Contact forces on a line: energy bounds for AABBC with masses 3 : 1 : 2

Particles on a continuous line, at zero total momentum, have H = Σpᵢ²/2mᵢ − Σgᵢⱼ δ(xᵢ − xⱼ), with ħ = 1, masses m_A = 3, m_B = 1 and m_C = 2, and couplings g_AA = 0, g_AB = 2, g_AC = 2, g_BB = −1 and g_BC = 2. Like particles are bosons. Bound the bottom E of the spectrum of AABBC, and test its stability.

Bounds given as decimals are rounded outwards (lower ones down, upper ones up), and decimal values of ε down. Percentages come from the printed numbers.

Pairs. If the kinetic energy is shared out as Σaᵢⱼpᵢⱼ², with pᵢⱼ conjugate to xᵢ − xⱼ, each attractive pair contributes at least −g²/4a. With μ the reduced mass, the naive a = 1/(8μ) drops the pairs' overall motion, and Hall and Post's a = (mᵢ + mⱼ)/(2μΣm) does not. Their optimized version also mixes spectators' momenta into each pᵢⱼ (particles are numbered alphabetically). Percentages are gaps to the best upper bound, relative to its size.
The attractive pairs AB, AC and BC get a = (1/6, 5/48, 3/16) and E ≥ 4 × (−6) + 2 × (−48/5) + 2 × (−16/3) = −808/15 (155%), or a = (4/15, 5/24, 9/40) and E ≥ 4 × (−15/4) + 2 × (−24/5) + 2 × (−40/9) = −1507/45 (59%). With p₁₃ = (p₁ − p₃)/2 + (35/264)p₂ + (31/132)p₄ + (49/264)p₅, p₁₅ = (p₁ − p₅)/2 − (13/168)p₂ + (1/168)(p₃ + p₄) and p₃₅ = (p₃ − p₅)/2 − (24/133)(p₁ + p₂) − (61/266)p₄, the shares can be a = (0.3119, 0.2464, 0.3065), rounded down, and E ≥ −27.47 (30%).

Orderings. Cut space into the orderings of the particles, and split each contact's g into shares y and y′ for the two orderings that meet there. In one ordering, give the particles numbers u that step up by y from left to right. Completing the squares |∂ᵢΨ + 2mᵢuᵢΨ|², with Σmu shifted to 0, absorbs those shares and leaves the energy ε = −2[Σmu² − (Σmu)²/Σm], so E ≥ min ε. One choice is y = g/2. Another is Barta's, 2mᵢuᵢ = −∂ᵢ ln ψ for ψ = exp(−Σκᵢⱼ|xᵢ − xⱼ|) with κ = μg, and then ε is ψ's local energy. Mirror images are counted together.
Here κ = 0 (AA), 3/2 (AB), 12/5 (AC), −1/2 (BB) and 4/3 (BC).
ordering | ε for y = g/2 | 2mu from ψ | its ε
AABBC | −149/20 | −27/5, −27/5, 13/6, 7/6, 112/15 | −26.69
AABCB | −116/5 | −27/5, −27/5, 13/6, 24/5, 23/6 | −25.18
AACBB | −209/20 | −27/5, −27/5, 32/15, 29/6, 23/6 | −29.89
ABABC | −216/5 | −27/5, −5/6, −12/5, 7/6, 112/15 | −20.79
ABACB | −181/5 | −27/5, −5/6, −12/5, 24/5, 23/6 | −19.28
ABBAC | −84/5 | −27/5, −5/6, −11/6, 3/5, 112/15 | −20.89
ABBCA | −101/5 | −27/5, −5/6, −11/6, 8/3, 27/5 | −13.53
ABCAB | −196/5 | −27/5, −5/6, 0, 12/5, 23/6 | −13.52
ABCBA | −52 | −27/5, −5/6, 0, 5/6, 27/5 | −10.42
ACABB | −441/20 | −27/5, −8/3, −3/5, 29/6, 23/6 | −25.73
ACBAB | −201/5 | −27/5, −8/3, 11/6, 12/5, 23/6 | −16.63
BAABC | −84/5 | −23/6, −12/5, −12/5, 7/6, 112/15 | −23.89
BAACB | −61/5 | −23/6, −12/5, −12/5, 24/5, 23/6 | −22.38
BABAC | −176/5 | −23/6, −12/5, −11/6, 3/5, 112/15 | −23.99
BACAB | −28 | −23/6, −12/5, 0, 12/5, 23/6 | −16.62
BBAAC | −129/20 | −23/6, −29/6, 3/5, 3/5, 112/15 | −33.09
Halving is limited by ABCBA, where u = (0, 1, 2, 3, 4) and E ≥ −2[66 − 20²/10] = −52 (146%). Barta's choice is limited by BBAAC, and gives E ≥ −33.09 (57%).

Best shares. Maximizing min ε, with y + y′ ≥ g at each contact, is a convex problem, whose solution is rounded here. The last column compares its multipliers with the orderings' probabilities in the best one-term trial state, each rounded so that they add up to 1.
ordering | y | ε | probability
AABBC | 0, 1.703, −0.5, 1.31 | −21.38 | 0.032 / 0.029
AABCB | 0, 1.503, 0.486, 0.69 | −21.38 | 0.059 / 0.054
AACBB | 0, 1.301, 1.514, −0.5 | −21.39 | 0.069 / 0.058
ABABC | 0.595, 0.297, 0.821, 1.162 | −21.37 | 0.041 / 0.041
ABACB | 0.448, 0.497, 1.301, 0.838 | −21.38 | 0.074 / 0.076
ABBAC | 0.807, −0.5, 1.179, 1.332 | −21.39 | 0.038 / 0.041
ABBCA | 0.856, −0.5, 1.444, 0.668 | −21.38 | 0.035 / 0.046
ABCAB | 0.534, 0.739, 0.699, 1.261 | −21.39 | 0.075 / 0.091
ABCBA | 0.739, 0.556, 0.556, 0.739 | −21.37 | 0.019 / 0.028
ACABB | 0.504, 0.699, 1.913, −0.5 | −21.39 | 0.077 / 0.068
ACBAB | 0.593, 1.261, 0.087, 1.144 | −21.37 | 0.068 / 0.076
BAABC | 1.405, 0, 1.109, 1.018 | −21.38 | 0.073 / 0.067
BAACB | 1.552, 0, 1.4, 0.982 | −21.37 | 0.125 / 0.124
BABAC | 1.193, 0.002, 0.891, 1.407 | −21.38 | 0.072 / 0.067
BACAB | 1.466, 0.6, 0.6, 1.466 | −21.40 | 0.066 / 0.074
BBAAC | −0.5, 1.998, 0, 1.496 | −21.38 | 0.077 / 0.060
So E ≥ −21.40, and with six decimals in y, E ≥ −21.38 (1.3%, 0.1 s).

Upper bounds. The state exp(−Σ c × gap between neighbours) is continuous if each rate c depends only on the two groups that the gap separates, and an ordering then has weight Π1/c, as does its mirror image.
Barta's ψ has c = 27/5 (A|ABBC), 23/6 (B|AABC), 112/15 (C|AABB), 54/5 (AA|BBC), 187/30 (AB|ABC), 121/15 (AC|ABB), 26/3 (BB|AAC) and 259/30 (BC|AAB), and the weighted mean of its unrounded ε gives E ≤ −20.50. Rates (6.2, 3.8, 7, 10, 7.1, 8.5, 7.9, 8.5) give −20.96, and a sum of six such terms gives −21.11 (7.5 s).

Result. The same method bounds the fragments, whose energies are the break-up thresholds. For the whole cluster, −21.38 ≤ E ≤ −21.11. The thresholds obey E(AABC) ≥ −13.84, E(ABBC) ≥ −10.56, E(ABC) + E(AB) ≥ −8.44 and E(AABB) ≥ −6.76, and the rest are no lower than the last, so AABBC is stable by at least 7.2.